Deep tunnelling of SiD₃ in chlorodisilane

The SiD₃ group of chlorodisilane (SMILES [SiH3][SiH2]Cl) turns about its Si–Si bond. In cm⁻¹, on 2π-periodic functions,

H = −1.71 d²/dφ² + V, V = 414(1 − cos 3φ)/2 + (1 − cos 6φ)/2.

V was fitted to MP2/def2-TZVPP energies along a relaxed scan, and F = 1.71 comes from the reduced moment of inertia; the rounded numbers define H.

The ground state, of energy E₀, has period 2π/3. The lowest level whose state gains a phase exp(2πi/3) over that angle lies higher by δ. Bound δ without subtracting two energies. All claims are about this model, not about experiment.

Bounds on E₀, δ and the integrals M and R are rounded outwards (lower ones down, upper ones up), but the tabulated q± and ψ± to the nearest. Ratios, percentages and bounds on δ come from the printed numbers.

Put θ = 3φ, let ψ be the ground state, and write M = ∫ψ² dθ and R = ∫ψ⁻² dθ over one period. Write the other state as fψ, with f(θ + 2π) = exp(2πi/3)f(θ). Then δ = min 15.39∫ψ²|f′|²/∫ψ²|f|². Over any period f changes by √3|f|, so by Cauchy–Schwarz 3|f|² ≤ R∫ψ²|f′|², and δ ≥ 46.17/(MR). Since 4·1 < 414, V rises all the way from θ = 0 to π, and ψ falls. Now try f = 1 + (exp(2πi/3) − 1)t, with t(θ) = R⁻¹∫₀^θ ψ⁻². It has |f|² = 1 − 3t(1 − t), and ψ²t ≤ θ/R up to π, so ∫ψ²|f|² ≥ M − 3π²/R and δ ≤ 46.17/(MR − 3π²).

A rough E₀ is enough. With c = cos θ, exp(2.48c) has local energy 113.3453 − 168.8328c + 93.65466c² ≥ 37.2, which is Barta's lower bound. The state cos^10(θ/2) has ⟨c⟩ = 10/11 and energy 15.39·10²/76 + 414/22 + 21/(11·12) ≈ 20.25 + 18.82 + 0.16. So 37.2 ≤ E₀ ≤ 39.3.

Start at the barrier top with ψ = 1, ψ′ = 0, and follow ψ″ = qψ, q = (V − E₀)/15.39, into the well. By Sturm's comparison a larger q makes ψ larger. On 6 steps of 30°, use q₊ = (max V − 37.2)/15.39 or q₋ = (min V − 39.3)/15.39, with values of ψ± at each step's end:

θ | V | q₋ | q₊ | ψ₋ | ψ₊
180° to 150° | 414.0 to 386.5 | 22.56 | 24.48 | 6.05 | 6.71
150° to 120° | 386.5 to 311.3 | 17.67 | 22.70 | 57.8 | 82.4
120° to 90° | 311.3 to 208.0 | 10.96 | 17.81 | 370 | 798
90° to 60° | 208.0 to 104.3 | 4.220 | 11.10 | 1380 | 5160
60° to 30° | 104.3 to 28.0 | −0.7354 | 4.357 | 2770 | 19600
30° to 0° | 28.0 to 0.0 | −2.554 | −0.5989 | held | 39900

The first entries are cosh(4.750π/6) and cosh(4.948π/6). ψ₋ is held constant from the step on which it would turn down, since the true ψ keeps rising. Integrating exactly, M ≤ 2∫ψ₊² ≤ 1.15×10⁹ and R ≤ 2∫ψ₋⁻² ≤ 0.422, which already proves δ ≥ 9.51×10⁻⁸ cm⁻¹. The table refines the steps, and its starred rows use 39.089 ≤ E₀ ≤ 39.091, from 11 plane waves and a Schur complement.

steps | M | R | δ | upper/lower | time
6 | [1.36×10⁷, 1.15×10⁹] | [0.404, 0.422] | [9.51×10⁻⁸, 8.41×10⁻⁶] | 88 | 1 ms
20 | [7.36×10⁷, 2.97×10⁸] | [0.4047, 0.4081] | [3.80×10⁻⁷, 1.56×10⁻⁶] | 4.1 | 2 ms
100 | [1.24×10⁸, 1.81×10⁸] | [0.4051, 0.4067] | [6.27×10⁻⁷, 9.20×10⁻⁷] | 1.47 | 7 ms
500 | [1.37×10⁸, 1.63×10⁸] | [0.4053, 0.4066] | [6.96×10⁻⁷, 8.32×10⁻⁷] | 1.20 | 30 ms
2500 | [1.40×10⁸, 1.60×10⁸] | [0.4053, 0.4065] | [7.09×10⁻⁷, 8.14×10⁻⁷] | 1.15 | 200 ms
2500* | [1.421×10⁸, 1.437×10⁸] | [0.406368, 0.406384] | [7.906×10⁻⁷, 7.996×10⁻⁷] | 1.011 | 200 ms
20000* | [1.4276×10⁸, 1.4297×10⁸] | [0.4063744, 0.4063774] | [7.946×10⁻⁷, 7.959×10⁻⁷] | 1.0016 | 1.4 s

At 2500 steps the rough E₀ accounts for 92% of ln(upper/lower). In the end E₀ is known to 0.002 cm⁻¹ and δ to 1.3×10⁻⁹, or 0.16% of itself; subtraction would need both levels to 11 digits (uncertified, it gives 7.9526×10⁻⁷). Half a tunnelling period of the SiD₃ group in chlorodisilane is about 2.1×10⁻⁵ s. Mathieu's deep-well formula 92.34·√(2/π)·s^(3/4)·exp(−4√s), with s = 414/15.39 ≈ 26.9006 and the term 1(1 − cos 6φ)/2 ignored, gives 8.50×10⁻⁷, or 1.07 times the lower bound.

Gaps and ratios use the printed bounds unless stated. Intermediate decimals and uncertified values are each rounded from full precision. The final bounds are the row with 20000 steps, and the worked staircase is the first row.